Delsarte–Yudin and Cohn–Woo three-point bounds for 25 particles on the sphere S³ with the Yukawa repulsion exp(−4r)/r

N = 25 classical particles lie on the unit sphere in ℝ⁴, and r is the chord between two. The energy E sums exp(−4r)/r over all 300 pairs, and E₀ is its minimum.

Bounds are rounded outwards (lower ones down, upper ones up). The percentages that pairs and triples leave or close come from the printed bounds, and shares of the slack are rounded so that they add up.

Write exp(−4r)/r as f(t), with t = x·y = 1 − r²/2. The zonal polynomials of S³ are P₁ = t, P₂ = (4t² − 1)/3, P₃ = 2t³ − t, P₄ = (16t⁴ − 12t² + 1)/5, P₅ = (16t⁵ − 16t³ + 3t)/3, P₆ = (64t⁶ − 80t⁴ + 24t² − 1)/7, … By the addition theorem, each structure factor S_k = 1 + (2/25) Σ_pairs P_k(t) is a sum of squares. For h = Σ c_k P_k,
E = 312.5 c₀ − 12.5 h(1) + Σ_pairs (f − h) + 12.5 Σ_(k≥1) c_k S_k,
so E₀ ≥ 312.5 c₀ − 12.5 h(1) if h ≤ f and c₁, c₂, … ≥ 0.

Where should h touch f? The uniform moments are ⟨t^j⟩ = 0, 1/4, 0, 1/8, 0, 5/64, … If S₁ to S_m vanished, a particle's 24 partners would have Σ t^j = 25⟨t^j⟩ − 1 = −1, 21/4, −1, 17/8, −1, 61/64, … up to j = m. Rule m, the Gauss or Radau quadrature for these sums, puts w partners at each root t of a polynomial. As f's derivatives are nonnegative, its Hermite interpolant there is an h ≤ f. Each has c_k ≥ 0, and proves E₀ ≥ 12.5 Σ w f. The last column is the rule's own 1 + Σ w P_(m+1)(t), which no real configuration can make negative. All entries are calculated from the unrounded t and w.
m | polynomial | t (w) | f(t) | lower bound | S_(m+1)
1 | 24t + 1 | −1/24 (24) | 0.002154 | 0.64 | −6.9
2 | (t + 1)(92t − 17) | −1 (4.59), 0.185 (19.41) | 0.0001677, 0.004739 | 1.15 | −6.9
3 | 80t² + 12t − 17 | −0.542 (11.14), 0.392 (12.86) | 0.0005066, 0.01101 | 1.840 | −2.8
4 | (t + 1)(102t² − 10t − 17) | −1 (1.45), −0.362 (12.08), 0.460 (10.48) | 0.0001677, 0.0008224, 0.01508 | 2.101 | −1.6
5 | 22t³ + 12t² − 7t − 2 | −0.801 (3.8), −0.233 (10.85), 0.488 (9.35) | 0.0002659, 0.001193, 0.01726 | 2.1923 | 1.6
At m = 6, the rule has a root outside (−1, 1). Rule 5 has S₇ = 4.1, S₈ = −0.13, S₉ = −0.87, S₁₀ = 1.5, S₁₁ = 0.92. Imposing S_k ≥ 0 up to k = 20 gives 2.2016.

For an explicit h of degree 5, round the nodes to −0.8, −0.8, −0.2, −0.2, 0.5, 0.5 (doubled where h is tangent). Calculated unrounded and shown to 6 decimals, f's divided differences are
order 0: 0.000267, 0.000267, 0.001314, 0.001314, 0.018316, 0.018316
order 1: 0.000636, 0.001746, 0.003941, 0.024288, 0.091578
order 2: 0.00185, 0.003658, 0.029067, 0.096129
order 3: 0.003013, 0.019545, 0.095803
order 4: 0.012717, 0.05866
order 5: 0.035341
h = 0.000267 + 0.000636(t + 0.8) + 0.00185(t + 0.8)² + 0.003013(t + 0.8)²(t + 0.2) + 0.012717(t + 0.8)²(t + 0.2)² + 0.035341(t + 0.8)²(t + 0.2)²(t − 0.5)
= 0.002218 + 0.005808t + 0.012044t² + 0.039756t³ + 0.065728t⁴ + 0.035341t⁵
= 0.013445 + 0.036731 P₁ + 0.046005 P₂ + 0.037548 P₃ + 0.02054 P₄ + 0.006626 P₅.
Here f − h = (t + 0.8)²(t + 0.2)²(t − 0.5)² f⁽⁶⁾(ξ)/720 ≥ 0, h(1) = 0.1609 and E₀ ≥ 2.190.

Could real particles follow rule 5? Call its shells A, B, C. The polynomials ℓ_a = Σ ℓ_ak P_k that are 1 on shell a and 0 on the others are 0.1863 − 0.3487 P₁ + 1.0235 P₂, 0.3441 − 0.7639 P₁ − 1.8309 P₂, 0.4696 + 1.1126 P₁ + 0.8074 P₂. Sums of their products would be uniform averages, so a pair in shell c, at t, would carry 25 Σ ℓ_ak ℓ_bk P_k(t)/n_k − ℓ_a(1)δ_bc − ℓ_b(1)δ_ac triangles with the other sides a and b, where n_k = 1, 4, 9 counts harmonics. The table uses the unrounded t and ℓ, and takes each triangle on one of its sides.
ab on c | Gram determinant | count
AA on A | −1.953 | 0.056
AB on A | −0.636 | −0.198
AC on A | 0.105 | 2.938
BB on A | 0.164 | 4.9
BC on A | 0.248 | 6.151
CC on A | −0.5 | 0.262
BB on B | 0.813 | 4.181
BC on B | 0.706 | 3.958
CC on B | 0.359 | 3.242
CC on C | 0.518 | 4.483
The count is negative for AB on A. The count is positive, although a negative determinant forbids the triangle, for AA on A and CC on A.

For three distinct particles x, y, z let u = x·y, v = x·z, p = y·z − uv and q = (1 − u²)(1 − v²). The zonal polynomials of the azimuths about x become Q₀ = 1, Q₁ = p, Q₂ = (3p² − q)/2, Q₃ = (5p³ − 3pq)/2, Q₄ = (35p⁴ − 30p²q + 3q²)/8, Q₅ = (63p⁵ − 70p³q + 15pq²)/8, … Averaged over triples, M_k[i, j] = 23⟨u^i v^j Q_k⟩ + ⟨u^(i+j) (1 − u²)^k⟩ is positive semidefinite, by the same addition theorem, and the Gram determinant requires q ≥ p². A semidefinite program adds this up to total degree D, and interval arithmetic verifies its bound.
D | moments | nearest shells t (w) with w > 0.06, uncertified | lower bound | seconds
10 | 66 | −0.84 (2.7), −0.46 (4.2), −0.16 (7.9), 0.48 (5.4), 0.51 (3.7) | 2.2045 | 0.3
12 | 101 | …, −0.5 (3.2), −0.2 (8.1), 0.03 (1), 0.46 (5.2), 0.53 (3.9) | 2.2149 | 0.7
14 | 146 | …, −0.62 (2.2), −0.33 (5.1), −0.12 (5.3), 0.36 (1.4), 0.5 (7.9) | 2.2211 | 5.5
16 | 203 | …, −0.43 (3.1), −0.21 (6.5), 0.02 (1.8), 0.42 (3), 0.52 (6.1) | 2.2280 | 44

The best of 1000 numerical descents has, numerically, 6 kinds of site (6 + 6 + 6 + 3 + 2 + 2), with t from −0.914 to 0.597. Its verified energy gives 2.2280 ≤ E₀ ≤ 2.2486. Pairs alone leave 2.1% of the upper bound. Triples close 6.2% of that at D = 10, 28.3% at D = 12, 41.5% at D = 14 and 56.2% at D = 16, leaving 0.92%.

At D = 14 the gain over pairs (uncertified) falls to 84% without M₀, 6% without M₁, 43% without M₂, 65% without M₃, 95% without M₄ and 92% without M₅. It stays above 95% without q ≥ p². These tests don't cover the other constraints. At D = 16, S₁ to S₉ are 0, 0.0019, 0.00012, 0.0065, 0.025, 2.2, 2.8, 0.46, 0.14 in the relaxed optimum (where 0 means under 10⁻⁴) and 4.9×10⁻⁶, 0.00011, 0.0024, 0.0092, 0.090, 2.1, 2.8, 0.22, 0.29 in the trial. On the trial, the certificate's slack comes from penalized triangles (31%), M₄ (24%), M₃ (20%), M₂ (8%), M₅ (7%) and smaller terms (10%). No pair's slack can exceed the gap, so interval bounds on it show that a ground state has every r ≥ 0.42.